10 repelling beads joined by 12 springs

Classical beads a to j move in three dimensions. Each of the springs ab, ag, ah, bc, bd, bj, de, ef, ei, ej, fg, fh has the energy r²/2, and each of the 45 pairs of beads adds 1/r², r being their distance. Springs can cross. Enclose the lowest energy E₀.

Bounds are rounded outwards (lower ones down, upper ones up), the best c down, and energies in other dimensions up. Unless stated otherwise, gaps come from the printed bounds.

For any w > 0, 1/r² ≥ m(w) − wr²/2 with m = √(2w), and equality at w = 2/r⁴. Giving each pair a weight w leaves Σ m(w) plus a quadratic form in the positions, with the matrix Ω = L − L(w), where L is the springs' graph Laplacian and L(w) that of the weights. So Ω ⪰ 0 proves E₀ ≥ Σ m(w).

Equal weights. The degrees are 3, 4, 1, 2, 4, 3, 2, 2, 1, 2, and det(λ − L) = λ(λ − 2)²(λ³ − 8λ² + 17λ − 8)(λ⁴ − 12λ³ + 45λ² − 56λ + 20). Its lowest nonzero root, 0.6099, must cover the eigenvalue 10w of L(w), so w = 0.06099 and E₀ ≥ 15.71.

Paths. There are 12, 18, 12, 3 pairs at graph distances D = 1, 2, 3, 4. Try w = c/D⁴. By Cauchy–Schwarz a pair's r² is at most D times the sum of r² along a shortest path, so it loads each spring there by c/D³, shared equally among such paths. The loads, divided by c, are
ab ef: 1 + 5/8 + 5/27 + 1/64 = 1.8258
bc ei: 1 + 3/8 + 3/27 + 2/64 = 1.5174
bd bj de ej: 1 + 3/8 + (5/2)/27 + 1/64 = 1.4832
ag ah fg fh: 1 + 2/8 + (5/2)/27 + (1/2)/64 = 1.3504
Loads up to 1 keep Ω ⪰ 0, so c ≈ 0.5477. The unrounded c gives m ≈ 1.0466, 0.2617, 0.1163, 0.0654 and E₀ ≥ 18.86. Testing Ω directly allows c = 0.6783, for 20.98.

Free weights. E is convex in the Gram matrix of the beads, so its minimum in 9 dimensions is easy to find, and its unrounded distances give the best w, here rounded down.
pairs | D | r | w | m | r in 3D
ab ef | 1 | 1.519 | 0.375 | 0.8660 | 1.52
ag ah fg fh | 1 | 1.337 | 0.624 | 1.1171 | 1.34
bc ei | 1 | 1.354 | 0.594 | 1.0900 | 1.35
bd bj de ej | 1 | 1.384 | 0.545 | 1.0440 | 1.38
ac fi | 2 | 2.462 | 0.0544 | 0.3298 | 2.46
ad aj df fj | 2 | 2.316 | 0.0694 | 0.3726 | 2.33
af | 2 | 1.745 | 0.215 | 0.6557 | 1.74
be | 2 | 2.036 | 0.116 | 0.4817 | 2.04
bg bh eg eh | 2 | 2.482 | 0.0527 | 0.3247 | 2.49
cd cj di ij | 2 | 2.410 | 0.0592 | 0.3441 | 2.41
dj | 2 | 1.614 | 0.294 | 0.7668 | 1.60
gh | 2 | 1.637 | 0.278 | 0.7457 | 1.62
ae bf | 3 | 2.421 | 0.0582 | 0.3412 | 2.42
bi ce | 3 | 3.329 | 0.0162 | 0.1800 | 3.33
cg ch gi hi | 3 | 3.566 | 0.0123 | 0.1568 | 3.57
dg dh gj hj | 3 | 2.830 | 0.0311 | 0.2494 | 2.61–3.07
ai cf | 4 | 3.740 | 0.0102 | 0.1428 | 3.74
ci | 4 | 4.542 | 0.00469 | 0.0969 | 4.54
Ω has the diagonal 0.9, 1.645, 0.178, 0.297, 1.645, 0.9, 0.282, 0.282, 0.178, 0.297, and exact elimination finds only the positive pivots 0.900, 1.21, 0.06, 0.08, 0.09, 0.214, 0.002, 0.001, 0.002. So E₀ ≥ 23.081. Weights of 14 digits (0.01 s) give 23.098, and with the best of 150 descents in 3D,
23.098 ≤ E₀ ≤ 23.112.

Relative to the upper bound, the gap is 32% with equal weights, 18% with paths, 9.2% with the best c and 0.061% with free weights. The relaxed optimum spans 4 dimensions (numerically), with Σx² = 13.9, 11.7, 1.34, 1.30 along its principal axes. The trial has Σx² = 13.9, 11.8, 2.60. Of the gap, from unrounded values, 0.7% is the quadratic form Ω, and the tangents lose 99.3%, led by the row of dg (97.1%). The best energies found in 1D (39.484) and in 2D (24.645) obey the same bound.